Onsager's lower bound for Cm⁷⁺

The curium ion Cm⁷⁺ has 89 electrons and a fixed nucleus, with H = Σᵢ(−½∇ᵢ² − 96/rᵢ) + W (continuum, nonrelativistic, atomic units), where W sums 1/rᵢⱼ over 3916 pairs. Bound its lowest energy E by replacing W with a one-electron potential.

Bounds are rounded outwards (lower ones down, upper ones up). Gaps and percentages come from the printed numbers.

The Hartree–Fock determinant [Xe] 4f¹⁴ 5d¹⁰ 5f⁶ 6s² 6p³ ¹⁰F° gives E ≤ −28381. Its repulsion, 10285, is a spherical Hartree energy of 10745 less X = 460 for exchange and self-interaction. Dropping W leaves hydrogenic shells with 2, 8, 18, 32 and 29 electrons, so E ≥ −96²(2/2 + 8/8 + 18/18 + 32/32 + 29/50) ≥ −42210.

Smear each electron into a unit cloud ∝ exp(−|x − xᵢ|²/s²). By Newton's theorem two clouds repel by at most 1/rᵢⱼ, and the 89 clouds minus any screening charge σ have positive Coulomb energy, a square that we drop. If σ is a sum of Gaussians with charges q and radii a,

W ≥ Σᵢu(rᵢ) − D,  u(r) = Σq erf(r/√(a² + s²))/r − 1/(√(2π)s),  D = ΣΣqq′/√(π(a² + a′²)).

The electrons are now independent, so E is at least the sum of the 89 lowest levels of −½∇² − 96/r + u, less D. One Gaussian, with q = 69.5, a = 0.21 and s = 0.055, makes u = 69.5 erf(r/√0.047125)/r − 1/(0.055√(2π)) and D = 69.5²/(0.21√(2π)) ≤ 9176.15. Sturm counts bound the levels from below, per electron: 1s² −4254.84, 2s² −809.23, 2p⁶ −806.09, 3s² −208.74, 3p⁶ −203.04, 3d¹⁰ −190.90, 4s² −64.72, 4p⁶ −60.07, 4d¹⁰ −50.09, 5s² −35.52, 4f¹⁴ −33.65, 5p⁶ −33.64, 5d¹⁰ −29.92, 6s² −24.29, 5f⁹ −24.24, so E ≥ −20810.08 − 9176.15 ≥ −29987.

Mean radii run from 0.016 to 1.6, so let each electron take, at each r, the allowed s that makes u largest. Each row refits the parameters (the first four rows start from the later ones), and its gap is measured from −28381.

Gaussians in σ | total charge | allowed widths | E ≥ | gap | gap/X | seconds
1 | 69.5 | 0.055 | −29987 | 1606 | 3.49 | 0.5
5 | 88.09 | 0.043 | −29360 | 979 | 2.13 | 0.6
4 | 88.2 | 0.025, 0.092 | −29013 | 632 | 1.37 | 0.8
5 | 87.7 | 0.02, 0.051, 0.15 | −28926 | 545 | 1.18 | 0.9
1 | 67.1 | all | −29699 | 1318 | 2.87 | 0.4
2 | 80.6 | all | −28949 | 568 | 1.23 | 0.5
3 | 86.5 | all | −28847 | 466 | 1.01 | 1
4 | 88.1 | all | −28829 | 448 | 0.974 | 2
5 | 88.2 | all | −28827 | 446 | 0.970 | 3

Of the first row's gap, more Gaussians alone remove 39%, free widths alone 18%, and both 72%.

With the single width 0.043, (q, a) = (0.79, 0.043), (4.7, 0.052), (16.2, 0.1), (37.5, 0.27), (28.9, 0.83) gives D ≤ 10133.19 and, per electron, the lower bounds 1s² −4166.02, 2s² −750.12, 2p⁶ −739.17, 3s² −196.99, 3p⁶ −187.75, 3d¹⁰ −166.77, 4s² −58.70, 4p⁶ −53.93, 4d¹⁰ −44.04, 4f¹⁴ −29.52, 5s² −22.41, 5p⁶ −20.46, 5d¹⁰ −16.77, 6s² −13.36, 6p⁶ −12.78, 5f³ −12.42, so E ≥ −19226.08 − 10133.19 ≥ −29360.

The last row's (q, a) = (1.6, 0.015), (5.2, 0.041), (15, 0.1), (34.6, 0.26), (31.8, 0.73) gives D ≤ 10695.49 (the unrounded sum of self-energies near 68.1, 263, 898, 1837, 553 and cross terms near 215, 268, 240, 78.6, 814, 771, 255, 2102, 730, 1602). At a few radii, with one term for each Gaussian and the smeared electron's self-energy last, adding the terms as rounded:

r | best s | u(r) | screened charge 96 − ru
0.01 | 0.011 | 88 + 136 + 168 + 150 + 49 − 36 = 555 | 90.5
0.03 | 0.017 | 50 + 115 + 162 + 149 + 49 − 23 = 502 | 80.9
0.1 | 0.035 | 16.0 + 51.5 + 122.7 + 141.9 + 48.8 − 11.4 = 369.5 | 59.1
0.3 | 0.083 | 5.3 + 17.3 + 49.9 + 101.5 + 46.3 − 4.8 = 215.5 | 31.4
1 | 0.29 | 1.60 + 5.20 + 15.00 + 34.59 + 29.52 − 1.38 = 84.53 | 11.5
3 | 1.2 | 0.53 + 1.73 + 5.00 + 11.53 + 10.57 − 0.33 = 29.03 | 8.9

Its lowest levels, beside those of the bare nucleus:

subshell | electrons | −96²/2n² | level ≥ | running sum
1s | 2 | −4608 | −4068.77 | −8137.54
2s | 2 | −1152 | −719.87 | −9577.28
2p | 6 | −1152 | −699.67 | −13775.30
3s | 2 | −512 | −188.33 | −14151.96
3p | 6 | −512 | −177.89 | −15219.30
3d | 10 | −512 | −157.82 | −16797.50
4s | 2 | −288 | −51.86 | −16901.22
4p | 6 | −288 | −46.87 | −17182.44
4d | 10 | −288 | −37.38 | −17556.24
4f | 14 | −288 | −24.10 | −17893.64
5s | 2 | −184 | −14.33 | −17922.30
5p | 6 | −184 | −12.30 | −17996.10
5d | 10 | −184 | −8.65 | −18082.60
6s | 2 | −128 | −4.96 | −18092.52
5f | 9 | −184 | −4.31 | −18131.31

So E ≥ −18131.31 − 10695.49 ≥ −28827, and the gap of 446 is 1.6% of the upper bound's size and 4.3% of the repulsion. Compared with the determinant, the lowest filling has 3 more in 5f, with 3 fewer in 6p. Deleting each Gaussian in turn, without refitting, costs 72, 363, 1396, 2644 and 671.

Evaluating each step in the determinant splits the gap (uncertified):

source | first row | last row
smearing | 643 | 193
square: clouds about their spherical mean | 364 | 248
square: that mean minus σ | 490 | 3
the rest: orbital relaxation, mesh and rounding | 109 | 2

The hole energy, u minus the potential of σ, stands in for exchange. Per electron:

orbital | ⟨r⟩ | s there | exchange | hole energy | ratio
1s | 0.016 | 0.012 | −33.9 | −51.3 | 1.5
2s | 0.066 | 0.027 | −14.2 | −24.7 | 1.7
2p | 0.055 | 0.024 | −14.2 | −27.3 | 1.9
3s | 0.16 | 0.050 | −7.39 | −13.4 | 1.8
3p | 0.15 | 0.048 | −7.26 | −14.1 | 1.9
3d | 0.13 | 0.043 | −7.12 | −14.9 | 2.1
4s | 0.34 | 0.093 | −4.03 | −7.32 | 1.8
4p | 0.34 | 0.093 | −3.87 | −7.43 | 1.9
4d | 0.34 | 0.093 | −3.60 | −7.46 | 2.1
4f | 0.32 | 0.088 | −3.20 | −7.39 | 2.3
5s | 0.70 | 0.20 | −1.87 | −3.57 | 1.9
5p | 0.73 | 0.21 | −1.72 | −3.47 | 2.0
5d | 0.80 | 0.23 | −1.40 | −3.16 | 2.3
5f | 1.0 | 0.29 | −1.03 | −2.42 | 2.3
6s | 1.5 | 0.50 | −0.592 | −1.45 | 2.4
6p | 1.6 | 0.55 | −0.602 | −1.34 | 2.2

Summed over the determinant's electrons, hole energies overshoot exchange by 35, 100, 131, 125, 40 and 3.9 in shells n = 1, 2, 3, 4, 5 and 6. The gap is 111 times the 6p orbital's binding energy, 4.01, far too coarse for ionization energies.